Bounds on the lowest ²Eu and ⁴A₂g levels of three electrons on four charges 5/4 (square, R = 1.5 bohr)

Three electrons move in the continuum around fixed point charges: X(1), X(2), X(3) and X(4) go round a square of side R, where R = 1.5. In atomic units Ĥ = h₁ + h₂ + h₃ + 1/r₁₂ + 1/r₁₃ + 1/r₂₃, with h = −∇²/2 − (5/4)/r_X(1) − (5/4)/r_X(2) − (5/4)/r_X(3) − (5/4)/r_X(4). Energies omit the Coulomb energy among the centres, 4·(25/16)/1.5 + 2·(25/16)/2.121 ≈ 5.640. The point group is D4h, with X(1) at (1.06, 0, 0), X(2) at (0, 1.06, 0), X(3) at (−1.06, 0, 0) and X(4) at (0, −1.06, 0). In each of the sectors ²Eu (transforming like x) and ⁴A₂g (transforming like xy(x² − y²)), the levels are E₀ ≤ E₁ ≤ …, with each multiplet counted once. Enclose E₀.

Bounds are rounded outwards (lower ones and ρ down, upper ones up). Percentage gaps come from the printed numbers.

The simplest bound unites the centres. With the hydrogen-like g_A = −∇²/2 − 5/r_A, h = (1/4)g_X(1) + (1/4)g_X(2) + (1/4)g_X(3) + (1/4)g_X(4), so dropping the repulsion and filling each g's shells gives at least −28.125 for doublets (1s² 2s) and −18.75 for quartets (1s 2s 2p). The states of h below −0.59 are counted by the eigenvalues above 1 of its Birman–Schwinger kernel. Expanding that in 1540 Sturmians, with a bound on the rest, shows that eigenvalue number 30 is at most 0.963, so there are only 29: 5×a₁g + 5×eu + 4×a₂u + 2×b₁g + 2×b₂g + 2×eg + b₂u + b₁u. Gaussian orbitals |i⟩ approximate those, and 2×a₁g + b₁g + 2×eu + b₂g + eg more allow for correlation. Bounds on their residuals prove h ≥ Σ eᵢ|i⟩⟨i| − 0.59(1 − P), where P projects on all 39. These are the main ones used below, with their radius about the centre of charge and their e:

orbital | √⟨r²⟩ | e
1a₁g | 1.17 | −3.509
1eu | 1.49 | −2.598
1a₂u | 1.82 | −1.909
1b₁g | 1.84 | −1.756
1eg | 2.6 | −1.251
2eu | 3.2 | −1.183
3eu | 3.5 | −0.834
4eu | 4.0 | −0.758

Without repulsion a configuration has its bare energy, the sum of its e. Bazley's projection restores part of the repulsion: by Cauchy–Schwarz, 1/r₁₂ is at least the operator that is (Q r₁₂ Q)⁻¹ on a set Q of orbital pairs and 0 elsewhere. One use of it is to split Ĥ into pairs, as half the sum of hᵢ + hⱼ + 2/rᵢⱼ. Each term is then above −5.074 (³Eu) as a triplet and −5.614 (¹A₁g) as a singlet. That gives (3/4)(−5.074 − 5.614) ≥ −8.016 for doublets, which have on average 3/2 pairs of each kind, and (3/2)(−5.074) ≥ −7.611 for quartets, whose three pairs are all triplets. With the three projected repulsions kept together, a state with an electron outside P is only known to lie above the other two electrons' bound plus that electron's −0.59. That is a ceiling on the bounds, at −6.272 − 0.59 = −6.862 for doublets and −5.576 − 0.59 = −6.166 for quartets. With all pairs in Q, the sectors with the lowest bounds are:

sector | lowest configuration | bare | configurations | E₀ ≥
²Eu | (1a₁g)² 1eu | −3.509 − 3.509 − 2.598 = −9.616 | 2610 | −7.707
²A₂u | (1a₁g)² 1a₂u | −3.509 − 3.509 − 1.909 = −8.927 | 1274 | −7.181
²B₁g | (1a₁g)² 1b₁g | −3.509 − 3.509 − 1.756 = −8.774 | 1304 | −7.078
²A₁g | 1a₁g (1eu)² | −3.509 − 2.598 − 2.598 = −8.705 | 1418 | −7.018
²B₂g | 1a₁g (1eu)² | −3.509 − 2.598 − 2.598 = −8.705 | 1304 | −6.998
⁴A₂g | 1a₁g (1eu)² | −3.509 − 2.598 − 2.598 = −8.705 | 602 | −7.120
⁴Eg | 1a₁g 1eu 1a₂u | −3.509 − 2.598 − 1.909 = −8.016 | 1108 | −6.530
⁴Eu | 1a₁g 1eu 1b₁g | −3.509 − 2.598 − 1.756 = −7.863 | 1172 | −6.390
⁴A₂u | 1a₁g 1eu 1eg | −3.509 − 2.598 − 1.251 = −7.358 | 571 | ceiling
⁴A₁u | 1a₁g 1eu 1eg | −3.509 − 2.598 − 1.251 = −7.358 | 539 | ceiling

The next bare energies in ²Eu are (1a₁g)² 2eu at −8.201, 1a₁g 1eu 1b₁g at −7.863 and (1a₁g)² 3eu at −7.852. The next bare energies in ⁴A₂g are 1a₁g 1eu 2eu at −7.290, 1a₁g 1eu 3eu at −6.941 and 1a₁g 1eu 4eu at −6.865. With Q limited to pairs of the lowest orbitals (24 s in all), the ceiling and the first two levels' bounds are:

orbitals | ²Eu ceiling | E₀ ≥ | E₁ ≥ | ⁴A₂g ceiling | E₀ ≥ | E₁ ≥
3 | −6.918 | −7.839 | −7.512 | −6.208 | −7.224 | −6.802
4 | −6.915 | −7.835 | −7.509 | −6.208 | −7.224 | −6.802
5 | −6.913 | −7.817 | −7.507 | −6.203 | −7.212 | −6.797
7 | −6.896 | −7.789 | −7.490 | −6.191 | −7.182 | −6.785
12 | −6.892 | −7.772 | −7.137 | −6.185 | −7.168 | −6.430
17 | −6.886 | −7.764 | −7.055 | −6.182 | −7.163 | −6.351
29 | −6.884 | −7.756 | ceiling | −6.180 | −7.156 | ceiling
33 | −6.870 | −7.738 | ceiling | −6.174 | −7.145 | ceiling
39 | −6.862 | −7.707 | ceiling | −6.166 | −7.120 | ceiling

For a normalized ψ of K symmetrized correlated Gaussians, λ = ⟨Ĥ⟩ is an upper bound and r = (Ĥ − λ)ψ is the residual. If λ < ρ ≤ E₁, then (Ĥ − E₀)(Ĥ − ρ) ≥ 0, which gives Temple's E₀ ≥ λ − ‖r‖²/(ρ − λ). Even with half its kinetic energy, h is certified to stay above −4.4. So with T the electrons' kinetic energy and any s > 0, Ĥ + c ≥ (T + s)/2 for c = 13.2 + s/2. Dividing the product by Ĥ + c discounts the residual's short wavelengths, and gives the weighted bound E₀ ≥ λ − μ(ρ + c)/(ρ − λ) for a certified μ ≥ 2⟨r|(T + s)⁻¹|r⟩. Both norms are rounded up far enough to cover the rounding of λ.

²Eu has ρ = −6.862, s = 2 and c = 14.2:

K | λ | ‖r‖² | μ | Temple's bound | weighted bound | seconds
2 | −7.506 | 3.35 | 0.267 | −12.71 | −10.549 | 0.2
4 | −7.584 | 2.46 | 0.126 | −11.00 | −8.865 | 0.5
8 | −7.622 | 1.91 | 0.0616 | −10.14 | −8.217 | 1.2
16 | −7.644 | 1.26 | 0.0271 | −9.26 | −7.899 | 3.3
32 | −7.6535 | 0.890 | 0.00940 | −8.78 | −7.7407 | 13
64 | −7.6567 | 0.452 | 0.00280 | −8.226 | −7.6826 | 46
128 | −7.65770 | 0.259 | 0.000742 | −7.984 | −7.66455 | 190

In the last row ρ − λ = 0.79570, so the weighted bound subtracts 0.000742·7.338/0.79570 ≤ 0.00685.

⁴A₂g has ρ = −6.166, s = 2 and c = 14.2:

K | λ | ‖r‖² | μ | Temple's bound | weighted bound | seconds
1 | −6.933 | 3.53 | 0.289 | −11.54 | −9.961 | 0.2
2 | −7.040 | 2.71 | 0.109 | −10.15 | −8.042 | 0.4
4 | −7.075 | 1.83 | 0.0469 | −9.09 | −7.490 | 0.9
8 | −7.092 | 1.02 | 0.0178 | −8.20 | −7.247 | 2.4
16 | −7.0991 | 0.721 | 0.00543 | −7.872 | −7.1459 | 7.4
32 | −7.1009 | 0.367 | 0.00150 | −7.494 | −7.1138 | 25
64 | −7.10147 | 0.185 | 0.000316 | −7.300 | −7.10419 | 110

In the last row ρ − λ = 0.93547, so the weighted bound subtracts 0.000316·8.034/0.93547 ≤ 0.00272.

Here are the lower bounds together. In brackets is each one's gap to the best upper bound, relative to the ionization energy (the ion's ground energy, from a separate trial function, less this level's upper bound: −6.246 + 7.657 = 1.411 for ²Eu) and the mean electron repulsion (1.520 for ⁴A₂g).

method | ²Eu | ⁴A₂g
united centres | −28.125 (1451%) | −18.75 (766%)
bare | −9.616 (139%) | −8.705 (105%)
pairs | −8.016 (25%) | −7.611 (34%)
Bazley, 39 orbitals | −7.707 (3.5%) | −7.120 (1.2%)
Temple | −7.984 (23%) | −7.300 (13%)
weighted | −7.66455 (0.49%) | −7.10419 (0.18%)
E₀ ∈ | [−7.66455, −7.65770] | [−7.10419, −7.10147]

⁴A₂g − ²Eu is in [0.55351, 0.56308], and the first row whose bound on ⁴A₂g proves that order is "pairs". Adding at least 5.639 for the centres puts ²Eu above −2.026, at least 0.317 above separated centres with one 1s electron on a charge 5/4, one 1s electron on another charge 5/4 and one 1s electron on another charge 5/4 (−25/32 − 25/32 − 25/32 = −2.34375). Adding at least 5.639 for the centres puts ⁴A₂g above −1.466, at least 0.877 above separated centres with one 1s electron on a charge 5/4, one 1s electron on another charge 5/4 and one 1s electron on another charge 5/4. The lowest doublet is ²Eu, as the same methods give ²A₂u ≥ −7.181, ²B₁g ≥ −7.078, ²A₁g ≥ −7.018 and at least −6.998 in every other sector. The lowest quartet is ⁴A₂g, as the same methods give ⁴Eg ≥ −6.530, ⁴Eu ≥ −6.390 and at least −6.166 in every other sector. The last trial functions have these means, which are not bounds (Σ runs over the electrons or their pairs, and equivalent centres are averaged):

state | kinetic energy | r₁₂ | Σ1/rᵢⱼ | Σ1/r_X(1)
²Eu | 3.084 | 2.04 | 1.791 | 2.507
⁴A₂g | 3.694 | 2.24 | 1.520 | 2.463